Free energy of the Ising antiferromagnet on a two-dimensional net with coordination 3, 4 and 5

The infinite net has sites A, B and C in each cell (x,y). The bonds are A–B, A–C(−1,−1), A–C(−1,1), B–B(0,1), B–C, C–C(0,1) and their translates, where a bare letter means cell 0. Each site has a spin + or −, and δᵢⱼ is 1 for equal spins and 0 otherwise. The Boltzmann weight has a factor (3/5)^δᵢⱼ for each bond. Up to a shift of the energy's zero, that is H = −ΣJσᵢσⱼ with βJ = −0.255. Z sums these weights on a box of N sites with free boundaries. Bound p = lim (ln Z)/N, which is −βf per site.

Bounds are rounded outwards (lower ones down, upper ones up). Gaps and percentages come from the printed numbers.

Label sublattices by y mod 2, and give the states +, − independent probabilities (2/3, 1/3) on A₀ and B₁; (1/3, 2/3) on A₁ and B₀; (5/7, 2/7) on C₀; (2/7, 5/7) on C₁. By Gibbs–Bogoliubov, p is at least any state's entropy plus its mean log weight, here 0.62377 + 0.86092 ln(3/5), so p ≥ 0.1839.

Order the sites by y, then x, then letter, and write the weight as a product of one factor W per site, which depends on that site and on a few earlier ones, its shield. Summing over the last site turns its W into a number R(shield), and so on backwards, so each site multiplies Z by between min R and max R. Moving a positive factor from some sites in one W to their translates in another leaves p unchanged, and can make R more even. Each site is numbered 0, and its shield 1, 2, … is the first k of its list, but always includes those before the semicolon, with which it interacts.
A: C(−1,−1); C(−1,0), B(0,−1), C(0,−1), B(−1,0), A(1,−1), C(−2,0), A(−1,0), B(1,−1), C(1,−1), A(2,−1)
B: A, B(0,−1); C(0,−1), A(1,−1), C(−1,0), B(1,−1), C(1,−1), A(2,−1), B(−1,0), C(−2,0), B(2,−1)
C: B, A(1,−1), C(0,−1); B(1,−1), C(−1,0), C(1,−1), A(2,−1), A, B(2,−1), B(−1,0), C(2,−1)
Shield states are listed up to reversing all spins.

With nothing moved, only the sites that interact with site 0 matter.
A: W = (3/5)^δ₀₁, and R = 3/5 + 1 = 8/5 always.
B: W = (3/5)^(δ₀₁ + δ₀₂), so R(++) = 9/25 + 1 = 34/25, R(+−) = 2×3/5 = 6/5.
C: W = (3/5)^(δ₀₁ + δ₀₂ + δ₀₃), so R(+++) = 27/125 + 1 = 152/125, R(++−) = R(+−+) = R(+−−) = 9/25 + 3/5 = 24/25.
Hence 8/5 × 6/5 × 24/25 ≤ e^(3p) ≤ 8/5 × 34/25 × 152/125, and 0.203 ≤ p ≤ 0.325.

At k = 3, move factors from 1,2 of A to 3,0 of C; 1,2 of B to 0,3 of A; 2,3 of C to 0,2 of A and 1,3 of C to 0,3 of B.
A: W = (3/5)^δ₀₁ · (27/26)^δ₁₂ · (10/9)^δ₀₃ · (8/7)^δ₀₂, so R(+++) = 72/91 + 27/26 = 333/182, R(++−) = 324/455 + 15/13 = 849/455, R(+−+) = 2/3 + 8/7 = 38/21, R(+−−) = 3/5 + 80/63 = 589/315.
B: W = (3/5)^(δ₀₁ + δ₀₂) · (9/10)^δ₁₂ · (8/7)^δ₀₃, so R(+++) = 0.370 + 0.900 = 1.270, R(++−) = 0.324 + 1.029 = 1.353, R(+−+) = R(+−−) = 0.686 + 0.600 = 1.286.
C: W = (3/5)^(δ₀₁ + δ₀₂ + δ₀₃) · (26/27)^δ₀₃ · (7/8)^(δ₁₃ + δ₂₃), so R(+++) = 0.1593 + 0.7656 = 0.9249, R(++−) = 0.3600 + 0.5778 = 0.9378, R(+−+) = R(+−−) = 0.3033 + 0.5250 = 0.8283.
Hence, rounding outwards, 38/21 × 1.270 × 0.8283 ≤ e^(3p) ≤ 589/315 × 1.353 × 0.9378, and 0.214 ≤ p ≤ 0.288.

At k = 4, move factors from 1,2 of A to 3,0 of C; 1,2 of B to 0,3 of A; 2,3 of B to 1,0 of C; 2,3 of C to 0,2 of A; 1,2 of C to 0,4 of B and 1,3 of C to 0,3 of B.
A: W = (3/5)^δ₀₁ · (41/40)^δ₁₂ · (17/15)^δ₀₃ · (9/8)^δ₀₂, so R(++++) = R(+++−) = 0.784 + 1.025 = 1.809, R(++−+) = R(++−−) = 0.692 + 1.162 = 1.854, R(+−++) = R(+−+−) = 0.680 + 1.125 = 1.805, R(+−−+) = R(+−−−) = 0.600 + 1.275 = 1.875.
B: W = (3/5)^(δ₀₁ + δ₀₂) · (15/17)^δ₁₂ · (18/17)^δ₂₃ · (8/7)^(δ₀₃ + δ₀₄), so R(++++) = 0.4393 + 0.9343 ≈ 1.374, R(+++−) = R(+−−+) = 0.384 + 1.068 = 1.452, R(++−+) = R(+−+−) = 0.363 + 1.008 = 1.371, R(++−−) = 0.318 + 1.152 = 1.470, R(+−++) = 0.784 + 0.600 = 1.384, R(+−−−) = 0.635 + 0.830 = 1.465.
C: W = (3/5)^(δ₀₁ + δ₀₂ + δ₀₃) · (40/41)^δ₀₃ · (17/18)^δ₀₁ · (8/9)^δ₂₃ · (7/8)^(δ₁₂ + δ₁₃), so R(++++) = R(+++−) = 0.1354 + 0.6806 = 0.8160, R(++−+) = R(++−−) = 0.2975 + 0.5122 = 0.8097, R(+−++) = R(+−+−) = 0.2902 + 0.5250 = 0.8152, R(+−−+) = R(+−−−) = 0.5037 + 0.3122 = 0.8159.
Hence, rounding outwards, 1.805 × 1.371 × 0.8096 ≤ e^(3p) ≤ 1.875 × 1.471 × 0.8161, and 0.231 ≤ p ≤ 0.271.

Next, arbitrary moved factors are optimized for each side separately, the lower one by a local search. The upper bound is then the Markov entropy decomposition, which replaces the entropy per site by that of a site given its shield. Gaps are relative to Δ = p − 0.1823, the gain over uniformly random states, which is 0.0680 at the midpoint of the best bounds.
k | shield states | p ≥ | p ≤ | gap/Δ | time
1 | 7 | 0.203 | 0.325 | 179% | 0.07 s
2 | 8 | 0.203 | 0.293 | 132% | 0.07 s
3 | 12 | 0.220 | 0.277 | 84% | 0.07 s
4 | 24 | 0.240 | 0.262 | 32% | 0.1 s
5 | 48 | 0.243 | 0.258 | 22% | 0.1 s
7 | 192 | 0.2493 | 0.2513 | 2.9% | 0.1 s
9 | 768 | 0.25000 | 0.25064 | 0.94% | 0.5 s
11 | 3,072 | 0.25015 | 0.25049 | 0.50% | 7 s

Adding C(0,−1) for A, A(1,−1) for B and B(1,−1) for C at k = 4 divides the gap by 2.6, while adding C(−1,0) for A at k = 2 removes 26% of it. The Bethe approximation, 0.2469, lies 4.8% of Δ below the best lower bound. At k = 7, the upper bound is 0.325 with nothing moved, no better with one-site factors, 0.2516 with pairs, no better with triples and 0.2513 with four-site factors, as with all factors.

The local distribution that attains the k = 11 upper bound has, uncertified, ⟨δᵢⱼ⟩ = 0.359, against 0.430 in the product state. With the weight (3/5)^(δᵢⱼ) changed to w^(δᵢⱼ), w = 4/7 gives p ≤ 0.21636 and w = 63/100 gives p ≤ 0.28633. As p is convex in ln w, with slope 2⟨δᵢⱼ⟩, chords to p ≥ 0.25015 prove 0.346 ≤ ⟨δᵢⱼ⟩ ≤ 0.371, averaged over bonds. For the entropy s = p − 2⟨δᵢⱼ⟩ ln(3/5) that means 0.603 ≤ s ≤ 0.630, out of ln 2 = 0.693.